A particle in a wavy disc with the harmonics 3, 4 and 5

A hard wall follows (ρ cos t, ρ sin t), with ρ = 1 + 0.05 cos 3t − 0.1 cos 4t − 0.05 cos 5t. Bound the lowest eigenvalue λ of the continuum −∇² inside.

Bounds, including those on the sums u and v, are rounded outwards (lower ones down, upper ones up). Percentages come from the printed bounds.

The area is 1.0075π, so Faber–Krahn gives λ ≥ 5.740. In polar coordinates, these two sums solve −∇²ψ = k²ψ exactly, for k = 2.4 and 2.55:

u = J₀(2.4r) + 0.03 J₁(2.4r) cos θ − 0.02 J₂(2.4r) cos 2θ + 0.25 J₃(2.4r) cos 3θ − 2 J₄(2.4r) cos 4θ − 4 J₅(2.4r) cos 5θ − 6.1 J₆(2.4r) cos 6θ
v = J₀(2.55r) − 0.06 J₁(2.55r) cos θ + 0.05 J₂(2.55r) cos 2θ + 0.36 J₃(2.55r) cos 3θ − 1.4 J₄(2.55r) cos 4θ − 2.5 J₅(2.55r) cos 5θ − 3.8 J₆(2.55r) cos 6θ

Along the part of the wall that symmetry doesn't repeat, with each term rounded to three decimals and left out if that gives zero:

t | r | u on the wall | v on the wall
0° | 0.900 | 0.133 + 0.017 − 0.008 + 0.039 − 0.089 − 0.040 − 0.011 = 0.041 | 0.058 − 0.032 + 0.021 + 0.064 − 0.077 − 0.033 − 0.010 = −0.009
15° | 0.972 | 0.037 + 0.015 − 0.007 + 0.033 − 0.058 − 0.015 = 0.005 | −0.038 − 0.029 + 0.019 + 0.054 − 0.050 − 0.012 = −0.056
30° | 1.093 | −0.108 + 0.012 − 0.005 + 0.087 + 0.084 + 0.034 = 0.104 | −0.180 − 0.021 + 0.012 + 0.074 + 0.068 + 0.029 = −0.018
45° | 1.100 | −0.115 + 0.010 − 0.043 + 0.177 + 0.070 = 0.099 | −0.187 − 0.017 − 0.070 + 0.150 + 0.057 = −0.067
60° | 0.975 | 0.034 + 0.008 + 0.004 − 0.047 + 0.059 − 0.029 − 0.018 = 0.011 | −0.042 − 0.015 − 0.011 − 0.077 + 0.051 − 0.024 − 0.016 = −0.134
75° | 0.866 | 0.178 + 0.004 + 0.006 − 0.025 − 0.039 − 0.033 = 0.091 | 0.105 − 0.009 − 0.017 − 0.042 − 0.034 − 0.027 = −0.024
90° | 0.900 | 0.133 + 0.008 − 0.089 + 0.011 = 0.063 | 0.058 − 0.021 − 0.077 + 0.010 = −0.030
105° | 1.034 | −0.039 − 0.004 + 0.008 + 0.038 − 0.072 + 0.073 = 0.004 | −0.113 + 0.007 − 0.020 + 0.062 − 0.062 + 0.060 = −0.066
120° | 1.125 | −0.142 − 0.007 + 0.005 + 0.064 + 0.095 + 0.055 − 0.039 = 0.031 | −0.212 + 0.012 − 0.012 + 0.103 + 0.081 + 0.044 − 0.034 = −0.018
135° | 1.100 | −0.115 − 0.010 + 0.043 + 0.177 − 0.070 = 0.025 | −0.187 + 0.017 + 0.070 + 0.150 − 0.057 = −0.007
150° | 1.007 | −0.006 − 0.013 − 0.004 + 0.066 − 0.058 + 0.021 = 0.006 | −0.081 + 0.025 + 0.011 + 0.056 − 0.047 + 0.019 = −0.017
165° | 0.928 | 0.096 − 0.016 − 0.007 − 0.030 − 0.050 + 0.012 = 0.005 | 0.021 + 0.031 + 0.018 − 0.049 − 0.043 + 0.010 = −0.012
180° | 0.900 | 0.133 − 0.017 − 0.008 − 0.039 − 0.089 + 0.040 − 0.011 = 0.009 | 0.058 + 0.032 + 0.021 − 0.064 − 0.077 + 0.033 − 0.010 = −0.007

A fine grid with a bound on the second derivative proves u ≥ 0.0035 and v ≤ −0.0054 on the whole wall. As v(0) = 1, a nodal domain of v lies inside, so λ ≤ 2.55² = 6.5025. If u were negative somewhere inside, that nodal domain would have the level 2.4², and so by Faber–Krahn an area of at least 1.004π. For r ≤ 0.1, |Jₘ(x)| ≤ (x/2)ᵐ/m! gives u ≥ J₀(0.24) − 0.004 > 0. The remaining area 0.9975π is too small. So u is positive, and by Barta λ ≥ 2.4² = 5.76. Linear programs for the coefficients, which must leave a margin for the gaps in the grid, give:

highest order | lower | upper | gap/upper | time
0 | 4.53 | 7.83 | 42% | 0.1 s
1 | 4.57 | 7.71 | 41% | 0.4 s
2 | 4.60 | 7.50 | 39% | 0.3 s
4 | 5.48 | 6.70 | 18% | 0.3 s
7 | 5.86 | 6.38 | 8.2% | 0.6 s
11 | 6.00 | 6.24 | 3.8% | 0.7 s
17 | 6.06 | 6.18 | 1.9% | 1.2 s

The best lower bound, 6.06, beats Faber–Krahn by 5.6%.